Intermediate Hamiltonians for the attractive Hellmann potential

In the continuum in three dimensions, H = −½∇² + V(r) in atomic units, with V(r) = −(1 + 4e^(−5r))/r. Bound the lowest level E with ℓ = 0 and with ℓ = 1, by splitting off a solvable Coulomb Hamiltonian H₀ and projecting the rest on N functions. Errors, in brackets, are relative to the binding energy.

Bounds are rounded outwards (lower ones down, upper ones up), and the Sturmians' κ and Z in the safe direction. Errors come from the printed numbers.

Write H = H₀ + W with W > 0. By Cauchy–Schwarz, W ≥ Σ|i⟩(B⁻¹)ᵢⱼ⟨j| for any N functions, where Bᵢⱼ = ⟨i|1/W|j⟩. Bazley takes H₀'s lowest eigenstates, so the levels are bounded below by those of an N×N matrix, but capped at the first level of H₀ that is left out. Ritz's upper bound uses ⟨i|W|j⟩ in place of B⁻¹. Integrals and eigenvalues are enclosed in interval arithmetic, and errors are measured from the middle of a validated node count's interval. The tables give that matrix's lowest eigenvalue, the cap, and the resulting bounds.

For ℓ = 0, −2.25648 < E < −2.25647, and the next level is between −0.2103 and −0.2102. The base potential −5/r leaves W = 4/r − 4e^(−5r)/r. H₀'s levels begin −12.5, −25/8 and −25/18, and its first two reduced radial functions are r e^(−5r) and (1 − 5r/2)r e^(−5r/2). In the first, ⟨1/W⟩ ≈ 0.0987879, whose inverse 10.1227 replaces ⟨W⟩ = 100/9 ≈ 11.1111. For N = 2, with normalized functions, B ≈ [[0.0987879, −0.0231955], [−0.0231955, 0.303199]] and B⁻¹ ≈ [[10.3079, 0.788577], [0.788577, 3.35849]].
N | matrix's lowest | cap | lower | Ritz | lower, next level
1 | −2.377 | −25/8 | −3.13 (39%) | −1.38 (39%) | −3.13 (1390%)
2 | −2.426 | −25/18 | −2.43 (7.7%) | −2.10 (6.9%) | −1.39 (561%)
3 | −2.422 | −25/32 | −2.43 (7.7%) | −2.12 (6.0%) | −0.782 (272%)
4 | −2.421 | −0.5 | −2.43 (7.7%) | −2.13 (5.6%) | −0.500 (138%)
6 | −2.419 | −25/98 | −2.42 (7.2%) | −2.14 (5.2%) | −0.256 (22%)
The cap sets the lower bound on E at N = 1.

Bound Coulomb states are not complete, but the Sturmians Sₙ, which are r e^(−κr) times Laguerre polynomials orthonormal in the weight 1/r, are. With a base −Z/r, they make H₀ + ½κ² diagonal, with entries κ(n + 1) − Z for n = 0, 1, …. Projecting W on Sₙ/r then proves E ≥ −½κ² if that diagonal plus B⁻¹ is positive, and no omitted entry is negative. Any Z ≥ 5 keeps W positive, and Z is taken about as large as the omitted entries allow. The Ritz column uses its own κ, at which −½κ² is its result. For N = 1, κ = 2.54 and Z = 5.05 give the entries −2.51 and 0.03, and B⁻¹ ≈ 2.51471 lifts the first to 0.0047. For N = 2, κ = 2.209 and Z = 6.5 give the entries −4.291, −2.082 and 0.127. Then B ≈ [[0.2271102, 0.03890421], [0.03890421, 0.2238468]], and the sum [[0.247261, −0.788742], [−0.788742, 2.52242]] has determinant 0.0016.
N | κ | Z | lower | Sturmian Ritz | time
1 | 2.54 | 5.05 | −3.23 (43%) | −1.29 (43%) | 60 ms
2 | 2.209 | 6.5 | −2.44 (8.1%) | −1.82 (19%) | 0.1 s
3 | 2.146 | 8.5 | −2.303 (2.1%) | −2.08 (7.8%) | 0.2 s
4 | 2.1308 | 10.6 | −2.271 (0.64%) | −2.188 (3.0%) | 0.3 s
6 | 2.12517 | 14.8 | −2.2582 (0.076%) | −2.244 (0.55%) | 0.6 s
From below, three Sturmians beat the best result with six bound states.

For ℓ = 1, −0.1258981 < E < −0.1258980, and the next level is between −0.05587 and −0.05586. With the base −5/r, H₀'s levels begin −25/8, −25/18 and −25/32, and its first two reduced radial functions are r²e^(−5r/2) and (1 − 5r/6)r²e^(−5r/3). In the first, ⟨1/W⟩ ≈ 0.254336, whose inverse 3.93181 replaces ⟨W⟩ = 75/16 = 4.6875. For N = 2, with normalized functions, B ≈ [[0.254336, −0.0864655], [−0.0864655, 0.626030]] and B⁻¹ ≈ [[4.12552, 0.569805], [0.569805, 1.67607]].
N | matrix's lowest | cap | lower | Ritz | lower, next level
1 | 0.8068 | −25/18 | −1.39 (1000%) | 1.57 (1350%) | −1.39 (2390%)
2 | −0.0284 | −25/32 | −0.782 (521%) | 0.015 (112%) | −0.782 (1300%)
3 | −0.11702 | −0.5 | −0.500 (297%) | −0.112 (11%) | −0.500 (795%)
4 | −0.125620 | −25/72 | −0.348 (176%) | −0.12526 (0.51%) | −0.348 (523%)
6 | −0.1259544 | −25/128 | −0.196 (56%) | −0.125843 (0.044%) | −0.196 (251%)
The cap sets the lower bound on E at N = 1, 2, 3, 4 and 6.

With Sturmians, the entries are κ(n + 2) − Z. For N = 1, κ = 1.67 and Z = 5 give the entries −1.66 and 0.01, and B⁻¹ ≈ 3.87731 lifts the first to 2.2. For N = 2, κ = 1.25 and Z = 5 give the entries −2.5, −1.25 and 0. Then B ≈ [[0.2536695, 0.005077134], [0.005077134, 0.2574394]], and the sum [[1.44369, −0.0777762], [−0.0777762, 2.63594]] has determinant 3.8.
N | κ | Z | lower | Sturmian Ritz | time
1 | 1.67 | 5 | −1.40 (1010%) | −0.12577 (0.10%) | 60 ms
2 | 1.25 | 5 | −0.782 (521%) | −0.12579 (0.086%) | 0.1 s
3 | 1 | 5 | −0.500 (297%) | −0.125806 (0.073%) | 0.2 s
4 | 0.834 | 5 | −0.348 (176%) | −0.125816 (0.065%) | 0.3 s
6 | 0.625 | 5 | −0.196 (56%) | −0.125836 (0.049%) | 0.4 s
From below, these Sturmians don't beat the best result with six bound states.